A particle in a wavy disc with the harmonics 5 and 6

A hard wall follows (0.6ρ cos t, ρ sin t), with ρ = 1 + 0.1 cos 5t + 0.02 cos 6t. Bound the lowest eigenvalue λ of the continuum −∇² inside.

Bounds, including those on the sums u and v, are rounded outwards (lower ones down, upper ones up). Percentages come from the printed bounds.

The area is 0.60312π, so Faber–Krahn gives λ ≥ 9.588. In polar coordinates, these two sums solve −∇²ψ = k²ψ exactly, for k = 3.28 and 3.45:

u = J₀(3.28r) + 0.06 J₁(3.28r) cos θ − 0.67 J₂(3.28r) cos 2θ + 0.58 J₃(3.28r) cos 3θ + 0.47 J₄(3.28r) cos 4θ + 4.7 J₅(3.28r) cos 5θ + 4.3 J₆(3.28r) cos 6θ
v = J₀(3.45r) + 0.03 J₁(3.45r) cos θ − 0.59 J₂(3.45r) cos 2θ + 0.58 J₃(3.45r) cos 3θ + 0.32 J₄(3.45r) cos 4θ + 3.2 J₅(3.45r) cos 5θ + 2.2 J₆(3.45r) cos 6θ

Along the part of the wall that symmetry doesn't repeat, with each term rounded to three decimals and left out if that gives zero:

t | r, θ | u on the wall | v on the wall
0° | 0.672, 0.0° | 0.108 + 0.033 − 0.265 + 0.095 + 0.023 + 0.052 + 0.009 = 0.055 | 0.046 + 0.016 − 0.246 + 0.106 + 0.018 + 0.044 + 0.006 = −0.010
15° | 0.651, 24.1° | 0.146 + 0.031 − 0.171 + 0.027 − 0.002 − 0.023 − 0.006 = 0.002 | 0.085 + 0.015 − 0.159 + 0.030 − 0.002 − 0.019 − 0.004 = −0.054
30° | 0.644, 43.9° | 0.159 + 0.025 − 0.010 − 0.057 − 0.019 − 0.033 − 0.001 = 0.064 | 0.098 + 0.012 − 0.009 − 0.064 − 0.016 − 0.028 − 0.001 = −0.008
45° | 0.766, 59.0° | −0.055 + 0.015 + 0.141 − 0.127 − 0.020 + 0.040 + 0.019 = 0.013 | −0.117 + 0.007 + 0.129 − 0.141 − 0.016 + 0.034 + 0.013 = −0.091
60° | 0.981, 70.9° | −0.324 + 0.005 + 0.254 − 0.169 + 0.018 + 0.269 + 0.030 = 0.083 | −0.361 + 0.002 + 0.218 − 0.181 + 0.014 + 0.224 + 0.020 = −0.064
75° | 1.073, 80.9° | −0.383 + 0.001 + 0.290 − 0.104 + 0.078 + 0.276 − 0.065 = 0.093 | −0.399 + 0.240 − 0.109 + 0.061 + 0.228 − 0.043 = −0.022
90° | 0.980, 90.0° | −0.324 + 0.324 + 0.076 − 0.071 = 0.005 | −0.361 + 0.278 + 0.060 − 0.047 = −0.070
105° | 0.884, 99.1° | −0.224 − 0.004 + 0.307 + 0.078 + 0.045 − 0.125 − 0.024 = 0.053 | −0.276 − 0.002 + 0.273 + 0.085 + 0.036 − 0.105 − 0.016 = −0.005
120° | 0.889, 109.1° | −0.230 − 0.007 + 0.255 + 0.144 + 0.013 − 0.179 + 0.018 = 0.014 | −0.282 − 0.003 + 0.226 + 0.157 + 0.011 − 0.150 + 0.012 = −0.029
135° | 0.883, 121.0° | −0.223 − 0.012 + 0.152 + 0.168 − 0.031 − 0.074 + 0.040 = 0.020 | −0.275 − 0.005 + 0.135 + 0.184 − 0.025 − 0.062 + 0.027 = −0.021
150° | 0.769, 136.1° | −0.060 − 0.021 − 0.012 + 0.085 − 0.036 + 0.074 − 0.002 = 0.028 | −0.122 − 0.010 − 0.011 + 0.095 − 0.029 + 0.063 − 0.001 = −0.015
165° | 0.618, 155.9° | 0.208 − 0.031 − 0.161 − 0.024 − 0.002 + 0.018 − 0.005 = 0.003 | 0.148 − 0.015 − 0.150 − 0.027 − 0.001 + 0.015 − 0.003 = −0.033
180° | 0.552, 180.0° | 0.334 − 0.035 − 0.207 − 0.058 + 0.011 − 0.021 + 0.003 = 0.027 | 0.279 − 0.017 − 0.195 − 0.066 + 0.009 − 0.018 + 0.002 = −0.006

A fine grid with a bound on the second derivative proves u ≥ 0.0015 and v ≤ −0.0032 on the whole wall. As v(0) = 1, a nodal domain of v lies inside, so λ ≤ 3.45² = 11.9025. If u were negative somewhere inside, that nodal domain would have the level 3.28², and so by Faber–Krahn an area of at least 0.5375π. For r ≤ 0.3, |Jₘ(x)| ≤ (x/2)ᵐ/m! gives u ≥ J₀(0.984) − 0.125 > 0. The remaining area 0.51312π is too small. So u is positive, and by Barta λ ≥ 3.28² = 10.7584. Linear programs for the coefficients, which must leave a margin for the gaps in the grid, give:

highest order | lower | upper | gap/upper | time
0 | 5.0 | 19.0 | 74% | 0.2 s
1 | 5.4 | 16.1 | 66% | 0.5 s
2 | 8.9 | 13.5 | 34% | 0.5 s
4 | 9.2 | 12.9 | 29% | 0.5 s
7 | 10.79 | 11.74 | 8.1% | 0.7 s
11 | 11.07 | 11.47 | 3.5% | 1.0 s
17 | 11.15 | 11.39 | 2.1% | 1.5 s

The best lower bound, 11.15, beats Faber–Krahn by 16%.